21 free fermions in a polyomino of 13 squares

· A · · ·
B C D · ·
E F G H I
J K · · ·
· L M · ·

A to M are unit squares. Spinless fermions fill the lowest 21 levels λₙ of the continuum −∇² in their union, which has hard walls. Bound each level and the total energy. Is Weyl's two-term formula a bound?

Bounds are rounded outwards (lower ones down, upper ones up). Gaps and percentages come from the printed numbers.

With area 13, the Li–Yau bound on the sum is 2π×21²/13 ≥ 213.1. Cutting the region into rectangles, and freeing each side that isn't entirely wall, lowers every level. A rectangle's levels are π² times the sum of (half-waves/length)² along x and y:

piece | size | hard on | levels/π²
A | 1×1 | left, right, top | 1 + (1/2)² = 5/4; too high: 1 + (3/2)² = 13/4
BCEFJK | 2×3 | left | (1/4)² + 0 = 1/16; (1/4)² + (1/3)² = 25/144; (1/4)² + (2/3)² = 73/144; (3/4)² + 0 = 9/16; (3/4)² + (1/3)² = 97/144; (3/4)² + (2/3)² = 145/144; (1/4)² + 1 = 17/16; (3/4)² + 1 = 25/16; (5/4)² + 0 = 25/16; (5/4)² + (1/3)² = 241/144; (1/4)² + (4/3)² = 265/144; (5/4)² + (2/3)² = 289/144; too high: (3/4)² + (4/3)² = 337/144
DG | 1×2 | bottom, top | 0 + (1/2)² = 1/4; 0 + 1 = 1; 1 + (1/2)² = 5/4; 1 + 1 = 2; too high: 0 + (3/2)² = 9/4
HI | 2×1 | right, bottom, top | (1/4)² + 1 = 17/16; (3/4)² + 1 = 25/16; too high: (5/4)² + 1 = 41/16
LM | 2×1 | left, right, bottom | (1/2)² + (1/2)² = 1/2; 1 + (1/2)² = 5/4; too high: (1/2)² + (3/2)² = 5/2

Hard partitions raise every level:

piece | size | levels/π²
A, D | 1×1 | 1 + 1 = 2; too high: 1 + 2² = 5
BCEFJK | 2×3 | (1/2)² + (1/3)² = 13/36; (1/2)² + (2/3)² = 25/36; 1 + (1/3)² = 10/9; (1/2)² + 1 = 5/4; 1 + (2/3)² = 13/9; 1 + 1 = 2; (1/2)² + (4/3)² = 73/36; (3/2)² + (1/3)² = 85/36; (3/2)² + (2/3)² = 97/36; 1 + (4/3)² = 25/9; (1/2)² + (5/3)² = 109/36; (3/2)² + 1 = 13/4; too high: 1 + (5/3)² = 34/9
GHI | 3×1 | (1/3)² + 1 = 10/9; (2/3)² + 1 = 13/9; 1 + 1 = 2; (4/3)² + 1 = 25/9; too high: (5/3)² + 1 = 34/9
LM | 2×1 | (1/2)² + 1 = 5/4; 1 + 1 = 2; (3/2)² + 1 = 13/4; too high: (1/2)² + 2² = 17/4

Crouzeix–Raviart levels μₙ on triangles of diameter at most h give 1/λₙ ≤ 1/μₙ + (0.1893h)² (Liu). This proves λ₂₄ ≥ 31.8, which lets the Lehmann–Goerisch method turn 23 piecewise polynomial Ritz functions into lower bounds. Level by level, there are four lower bounds and two upper ones:

n | ≥ cut | ≥ enclosing 5×5 box | ≥ Liu | ≥ Lehmann | ≤ Ritz | ≤ partitioned
1 | 0.61 | 0.78 | 2.51 | 2.53471 | 2.53473 | 3.57
2 | 1.71 | 1.97 | 5.08 | 5.11556 | 5.11558 | 6.86
3 | 2.46 | 1.97 | 6.56 | 6.60624 | 6.60626 | 10.97
4 | 4.93 | 3.15 | 8.71 | 8.81012 | 8.81016 | 10.97
5 | 5.00 | 3.94 | 10.04 | 10.13175 | 10.13179 | 12.34
6 | 5.55 | 3.94 | 10.12 | 10.20349 | 10.20352 | 12.34
7 | 6.64 | 5.13 | 11.51 | 11.58005 | 11.58007 | 14.26
8 | 9.86 | 5.13 | 12.64 | 12.72913 | 12.72916 | 14.26
9 | 9.93 | 6.71 | 13.77 | 13.88087 | 13.88090 | 19.74
10 | 10.48 | 6.71 | 14.80 | 14.89539 | 14.89542 | 19.74
11 | 10.48 | 7.10 | 16.04 | 16.16834 | 16.16838 | 19.74
12 | 12.33 | 7.89 | 16.59 | 16.71818 | 16.71821 | 19.74
13 | 12.33 | 7.89 | 19.28 | 19.46908 | 19.46913 | 19.74
14 | 12.33 | 9.86 | 19.39 | 19.56128 | 19.56132 | 20.02
15 | 15.42 | 9.86 | 19.60 | 19.73920 | 19.73921 | 23.31
16 | 15.42 | 10.26 | 22.93 | 23.19875 | 23.19891 | 26.60
17 | 15.42 | 10.26 | 23.32 | 23.58153 | 23.58167 | 27.42
18 | 16.51 | 11.44 | 24.74 | 25.01243 | 25.01268 | 27.42
19 | 18.16 | 11.44 | 25.20 | 25.51755 | 25.51780 | 29.89
20 | 19.73 | 12.63 | 27.32 | 27.69811 | 27.69868 | 32.08
21 | 19.80 | 13.42 | 28.30 | 28.65172 | 28.65284 | 32.08

Below, bracketing sums the cut and partitioned columns, and the finer Liu row and the last row sum theirs. The other rows are separate runs. Rows with a polynomial degree use Lehmann–Goerisch and Ritz, on meshes that are plain or graded towards the re-entrant corners. Liu's totals are compared with the last upper bound.

method | size | total ≥ | total ≤ | gap/upper | time
bracketing | 5 and 5 pieces | 225 | 404 | 44% | –
Liu, h = 0.35 | 580 edges | 300.9 | – | 12% | 0.1 s
Liu, h = 0.088 | 9808 edges | 338.4 | – | 1.0% | 2.4 s
degree 2 | 165 functions | no bound, as Ritz value 23 is 33.10 | 357.5 | – | 9 ms
degree 3 | 403 functions | 334.9 | 342.9 | 2.3% | 40 ms
degree 3, graded | 1015 functions | 340.0 | 342.2 | 0.64% | 70 ms
degree 5, graded | 4671 functions | 341.8034 | 341.8065 | 0.00091% | 0.5 s

With perimeter 22, Weyl's (13λ − 22√λ)/(4π) = n − 1/2 gives 3.77, 5.37, 6.84, 8.24, 9.59, 10.9, 12.2, 13.5, 14.7, 15.9, 17.2, 18.4, 19.6, 20.8, 21.9, 23.1, 24.3, 25.5, 26.6, 27.8, 28.9. It is over 0.6% too high for n = 1, 2, 3, 6, 7, 8, 9, 10, 11, 12, 13, 14, 15, 17, 18, 19 and 21 and over 0.6% too low for n = 4 and 5, so it bounds the levels from neither side. Its total is 355.